Weighted clusters for a Kitaev-type model in a field on the hyperhoneycomb lattice, K = (−1, −1, −1, −1), h = 0.4

Spins 1/2 with Pauli matrices σ = (X, Y, Z) sit on the infinite hyperhoneycomb lattice (the three-coordinated net (10,3)-b). Its 3D cell has twelve sites (A1 to A4, B1 to B4, C1 to C4), and C4(0,0,1) is C4 shifted by (0,0,1) cells. Each cell's 18 bonds form four symmetry classes:
class 1, K₁ = −1: x-bonds A1–B1, A2–B2, A3–B3, A4–B4 (making dimers)
class 2, K₂ = −1: x-bonds C1–C4(0,0,1), C2–C3 (making dimers)
class 3, K₃ = −1: y-bonds A1–A2, A3–A4; z-bonds A1–A2(0,1,0), A3–A4(1,0,0) (making chains)
class 4, K₄ = −1: y-bonds B1–C1, B2–C2(1,0,0), B3–C3, B4–C4(0,1,0); z-bonds B1–C1(1,0,0), B2–C2, B3–C3(0,1,0), B4–C4 (making chains)
H = Σ K σᵞᵢσᵞⱼ − h Σ (Xᵢ + Yᵢ + Zᵢ) counts each bond once, with h = 0.4. Here γ is the bond's own axis. Bound the ground-state energy per site, e.

Bounds are rounded outwards (lower ones down, upper ones up), and the levels in the term-by-term sum down. Unless stated otherwise, gaps and percentages come from the printed numbers.

Let k₁, k₂, k₃, k₄ be the means of ⟨σᵞσᵞ⟩ over each class and m(A), m(B), m(C) those of ⟨X + Y + Z⟩ over each letter's sites. Then e = −(1/3)k₁ − (1/6)k₂ − (1/3)k₃ − (2/3)k₄ − (2/15)m(A) − (2/15)m(B) − (2/15)m(C). A symmetry that permutes the bonds' axes permutes X, Y and Z with them, by a rotation that includes time reversal if the permutation is odd. One bond is diagonal in Bell states, with levels 1, 1, −1, −1. X + Y + Z is ±√3. Term by term, e ≥ −(3/2) × 1 − 0.6929 = −2.1929.

Any state bounds e from above. These repeat a unit along the given cell vectors, perhaps with commuting or disjoint gates on top, so that interval arithmetic can evaluate them on the infinite lattice.
optimized unit | repeated by | e ≤
twelve unentangled spins | (1,0,0) (0,1,0) (0,0,1) | −1.1928
twelve spins with 18 commuting gates exp(−iθSᶻSᶻ), one a bond, in local axes | (1,0,0) (0,1,0) (0,0,1) | −1.2902
two 12-site clusters | (1,1,0) (1,−1,0) (0,0,1) | −1.2790
two 12-site clusters joined by five 4-site and one 3-site gate | (1,1,0) (1,0,−1) (1,−1,0) | −1.3126

For Anderson's cluster bound, spread one cell's total couplings, −4 for k₁, −2 for k₂, −4 for k₃, −8 for k₄, −1.6 for m(A), −1.6 for m(B) and −1.6 for m(C), over the matching terms in a cluster, to make an operator W. Averaged over its symmetry copies, ⟨W⟩ = 12e in the ground state, so e ≥ λ/12 for its lowest eigenvalue λ. The weights can be tuned, and other terms added with weights that cancel over equivalent places, since neither changes that average. These are three of 14 clusters tried with tuned weights, each the best trade-off of bound and simplicity in its size range, except II, picked as a weaker contrast:
I, A1 with its three neighbours and four further sites: A1, B1, A2, A2(0,1,0), C1, C1(1,0,0), C4(0,0,1), C4(1,0,1)
II, C1 with its three neighbours and four further sites: C1, C4(0,0,1), B1, B1(−1,0,0), A1, A1(−1,0,0), A2, A2(−1,1,0)
III, B1 with its three neighbours and six further sites: B1, A1, C1, C1(1,0,0), A2, A2(0,1,0), C4(0,0,1), C4(1,0,1), B1(1,0,0), B1(−1,0,0)

The table has certified lower bounds on e, with the number of free weights in brackets. The gap is from a row's best bound to the best trial state's energy, relative to that energy's magnitude, 1.3126.
cluster | sites | bonds by class | equal weights | tuned weights | added one- and two-site terms | gap | seconds
I | 8 | 1+2+2+2 | −1.4273 | −1.4241 (2) | −1.3422 (17) | 2.3% | 0.9
II | 8 | 2+1+2+2 | −1.4832 | −1.4797 (2) | −1.3804 (20) | 5.2% | 0.9
III | 10 | 1+2+2+4 | −1.4335 | −1.3956 (4) | −1.3210 (42) | 0.64% | 38
On III, tuned weights close 31% of the gap from −1.4335 and added one- and two-site terms 62%.

Number the sites of III from 1 to 10. Each row's terms share its weight evenly.
for | terms | equal weight | mean in a ground state of that W | tuned weight
k₁ | 1–2 | −4 | 0.654 | −4
k₂ | 3–7, 4–8 | −2 | 0.422 | −2
k₃ | 2–5, 2–6 | −4 | 0.482 | −4
k₄ | 1–3, 1–4 | −4 | 0.376 | −6.2
k₄ | 3–10, 4–9 | −4 | 0.733 | −1.8
m(A) | 2 | −8/15 | 1.495 | −0.7
m(A) | 5, 6 | −16/15 | 1.609 | −0.9
m(B) | 1 | −8/15 | 1.402 | −1.3
m(B) | 9, 10 | −16/15 | 1.491 | −0.3
m(C) | 3, 4 | −0.8 | 1.498 | −1
m(C) | 7, 8 | −0.8 | 1.655 | −0.6
Equal weights let k₄ be 0.376 on 1–3 but 0.733 on the equivalent 3–10. Tuning gives these two terms the weights −3.1 and −0.90, and both means become 0.510 in a mixture of the tuned W's lowest states. With these rounded weights, interval Cholesky factorization proves W ≥ −16.7475, so e ≥ −1.3957. The table's −1.3956 comes from a separate certificate, with the weights tuned to seven decimals.

That optimum still tells apart operators that the lattice makes equivalent. Added terms equalize the sets (a), (b) and (c) in turn, each the best of up to four tried, using four of the 38 further free weights.
set | added terms | mean just before its turn | weight
(a) | Y₂, Z₂ | 0.527 | −1.51
(a) | Y₅, Z₆ | 0.825 | 1.51
(a) | Y₆, Z₅ | 0.368 | 0
(b) | X₃, X₄ | 0.490 | −0.81
(b) | X₇, X₈ | 0.806 | 0.81
(c) | Y₁Z₃, Z₁Y₄ | 0.185 | −0.88
(c) | Y₃Z₁₀, Z₄Y₉ | 0.502 | 0.88
The eleven earlier weights are now −4, −2, −4, −6.15, −1.85, −1.53, −0.07, −1.59, −0.01, −1.59, −0.01. With this rounding, W ≥ −15.9578, so e ≥ −1.3299, a gain of 0.0658. With unrounded weights, the three steps bring 48%, 26% and 26% of the gain. The table's −1.3210 comes from a separate certificate, with all 42 free weights tuned to seven decimals.

The best lower bound is the table's entry for III with added one- and two-site terms, whose certificate isn't printed. So −1.3210 ≤ e ≤ −1.3126, which is 0.1198 to 0.1282 below the unentangled state's −1.1928.
uncertified mean | optimum of cluster III | best trial state | difference × coefficient in e
k₁ | 0.4661 | 0.4524 | 0.0046
k₂ | 0.4690 | 0.4513 | 0.0030
k₃ | 0.4730 | 0.4540 | 0.0063
k₄ | 0.4626 | 0.4516 | 0.0073
m(A) | 1.5450 | 1.5842 | −0.0052
m(B) | 1.5609 | 1.5870 | −0.0035
m(C) | 1.5539 | 1.5854 | −0.0042
The last column adds up to 0.0083, which differs from cluster III's gap of 0.0084 owing to rounding.

Retuning cluster I, without added terms, at other values of h gives these bounds, beside some of its uncertified means:
h | e ≥ | m(A) | m(B) | m(C)
0 | −0.8760 | 0.05 | −0.005 | −0.06
0.2 | −1.1283 | 1.46 | 1.34 | 1.42
0.6 | −1.7373 | 1.61 | 1.60 | 1.57
0.8 | −2.0596 | 1.64 | 1.64 | 1.61
1.2 | −2.7190 | 1.67 | 1.68 | 1.65
Used as a trial state at another h, the original ground state has energy e + (−(1/3)m(A) − (1/3)m(B) − (1/3)m(C))(h − 0.4), which can't be below that row's bound. Since e ≤ −1.3126, h = 0 gives (1/3)m(A) + (1/3)m(B) + (1/3)m(C) ≥ (−0.8760 + 1.3126)/0.4 ≥ 1.091.